A one-dimensional atom A₃BC with contact forces

The real line holds three bosons A of mass 4 and charge −1, one particle B of mass 3 and charge 1 and a fixed centre C of charge 1. H = Σpᵢ²/2mᵢ + Σgᵢⱼδ(xᵢ − xⱼ) over ten pairs (ħ = 1), with the charges' products g(AA) = 1, g(AB) = −1, g(AC) = −1 and g(BC) = 1. Is A₃BC stable, and where is the bottom E of its spectrum?

Decimal bounds are rounded outwards (lower ones down, upper ones up). Percentages come from the printed bounds.

A pair of reduced mass μ has the cusp exp(−κ|x|), with κ = −μg: κ(AA) = −1 × 2 = −2, κ(AB) = 1 × 12/7 = 12/7, κ(AC) = 1 × 4 = 4 and κ(BC) = −1 × 3 = −3. So AB is bound at −½ × 12/7 × 1 = −6/7 and AC is bound at −½ × 4 × 1 = −2.

Share each particle's kinetic energy equally among its attractive pairs (two for A, three for B), which then have reduced masses μ(AB) = 72/17 and μ(AC) = 8. Dropping the AA and BC repulsion leaves E ≥ −Σμg²/2 = −312/17 ≥ −18.3530.

Barta: E is at least the least Hψ/ψ of any positive ψ. The product ψ of the ten cusps cancels every δ, and decays in each gap at the rate a = Σκ of the pairs spanning it. With vᵢ = −∂ᵢ ln ψ/mᵢ, the ten orderings up to reflection have
ordering | a | v | Hψ/ψ = −Σ½mv² | probability, rounded to sum to 1
AAABC | 12/7, 52/7, 120/7, 9 | −3/7, −10/7, −17/7, 19/7, 0 | −2675/98 | 0.0006
AAACB | 12/7, 52/7, 120/7, 15/7 | −3/7, −10/7, −17/7, 0, 5/7 | −1667/98 | 0.0025
AABAC | 12/7, 52/7, 19/7, 9 | −3/7, −10/7, 11/7, −11/7, 0 | −1283/98 | 0.0038
AABCA | 12/7, 52/7, 19/7, 12/7 | −3/7, −10/7, 11/7, 0, 3/7 | −835/98 | 0.0201
AACAB | 12/7, 52/7, 3/7, 15/7 | −3/7, −10/7, 0, −3/7, 5/7 | −547/98 | 0.1016
AACBA | 12/7, 52/7, 3/7, 12/7 | −3/7, −10/7, 0, −3/7, 3/7 | −499/98 | 0.1270
ABAAC | 12/7, 3/7, 19/7, 9 | −3/7, 3/7, −4/7, −11/7, 0 | −611/98 | 0.0662
ABACA | 12/7, 3/7, 19/7, 12/7 | −3/7, 3/7, −4/7, 0, 3/7 | −163/98 | 0.3474
ACAAB | 12/7, 19/7, 3/7, 15/7 | −3/7, 0, 4/7, −3/7, 5/7 | −211/98 | 0.2779
BAAAC | 15/7, 3/7, 19/7, 9 | −5/7, 3/7, −4/7, −11/7, 0 | −659/98 | 0.0529
The least value, in AAABC, proves E ≥ −2675/98 ≥ −27.2960. The probabilities go as 1/Πa, and averaging with their unrounded values gives E ≤ −3.4385.

The v need not be a gradient. Squaring ∂ᵢ + mᵢvᵢ proves E ≥ −max Σ½mv² whenever the separation speeds of two neighbours, before and after their exchange, add up to at least −2g: −2 for AA, 2 for AB, 2 for AC and −2 for BC. The centre C keeps v = 0. The optimum rounds to this, with v reversed and negated in mirror images.
ordering | v | Σ½mv²
AAABC | 0, −0.06, −1.06, 1.49, 0 | 5.58455
AAACB | 0, −0.57, −1.57, 0, 0 | 5.5796
AABAC | −0.27, −1.27, −0.44, −0.99, 0 | 5.6222
AABCA | 0, −0.87, 1.17, 0, 1.01 | 5.60735
AACAB | −0.29, −1.29, 0, 0.43, 1.08 | 5.6158
AACBA | −0.37, −1.37, 0, −0.77, 0.58 | 5.58975
ABAAC | −1.13, −1.02, 0.15, −0.85, 0 | 5.6044
ABACA | −0.91, −0.59, −0.63, 0, 1.15 | 5.61715
ACAAB | −0.88, 0, 0.71, −0.29, 1.39 | 5.62335
BAAAC | −1.08, 0.81, −0.12, −1.12, 0 | 5.5994
In AABCA, for instance, AA has 2 × (−0.87) = −1.74, AB has 2.04 − 0.04 = 2 with ABACA, BC has −1.17 − 0.77 = −1.94 with AACBA and CA has 1.01 + 0.99 = 2 with AABAC. Hence E ≥ −5.62335.

For an upper bound, let the rate in a gap depend freely on the two groups that it separates: a = 2.6 for A–A₂BC, 3.1 for B–A₃C, 9.3 for C–A₃B, 7.5 for A₂–ABC, 2.6 for AB–A₂C, 4.8 for AC–A₂B and 14.4 for BC–A₃.
ordering | probability, rounded to sum to 1 | v | Σ½mv² | contacts Σga
AAABC | 0.0079 | −0.65, −1.225, −1.725, 1.7, 0 | 14.13 | 2.6 + 7.5 − 14.4 + 9.3 = 5
AAACB | 0.0236 | −0.65, −1.225, −1.725, 0, 31/30 | 11.40 | 2.6 + 7.5 − 14.4 + 3.1 = −1.2
AABAC | 0.0236 | −0.65, −1.225, 0.9, −1.125, 0 | 7.593 | 2.6 − 7.5 − 4.8 − 9.3 = −19
AABCA | 0.0845 | −0.65, −1.225, 0.9, 0, 0.65 | 5.906 | 2.6 − 7.5 + 4.8 − 2.6 = −2.7
AACAB | 0.1308 | −0.65, −1.225, 0, −0.125, 31/30 | 5.479 | 2.6 − 7.5 − 2.6 − 3.1 = −10.6
AACBA | 0.1560 | −0.65, −1.225, 0, 0, 0.65 | 4.691 | 2.6 − 7.5 + 2.6 − 2.6 = −4.9
ABAAC | 0.0682 | −0.65, 0, −0.55, −1.125, 0 | 3.981 | −2.6 − 2.6 + 4.8 − 9.3 = −9.7
ABACA | 0.2438 | −0.65, 0, −0.55, 0, 0.65 | 2.295 | −2.6 − 2.6 − 4.8 − 2.6 = −12.6
ACAAB | 0.2044 | −0.65, 0, 0.55, −0.125, 31/30 | 3.083 | −2.6 − 4.8 + 2.6 − 3.1 = −7.9
BAAAC | 0.0572 | −31/30, 0.125, −0.55, −1.125, 0 | 4.769 | −3.1 + 2.6 + 4.8 − 9.3 = −5
The unrounded entries give E ≤ −4.2092, and sums of 3, 8 and 24 such functions, with identical particles told apart and then symmetrized, give −4.3110, −4.3799 and −4.4559 (4.6 s).

Against E ≤ −4.4559, relative gaps are 312% for shared kinetic energy, 513% for Barta and 26% for the unrounded v, whose bound is −5.6048 (30 ms). Dropping the AA repulsion lowers that to −9.444. Dropping the BC repulsion lowers that to −6.680.

The same bound on the fragments gives thresholds of at least −4.5397 for A + A₂BC, at least −3.6350 for AB + A₂C, at least −3.6021 for AC + A₂B, at least −3.1672 for B + A₃C, at least −2.8190 for A₂ + ABC, at least −2.1235 for C + A₃B and 0 for BC + A₃. The upper bound is not below the value for A + A₂BC, so stability is left open.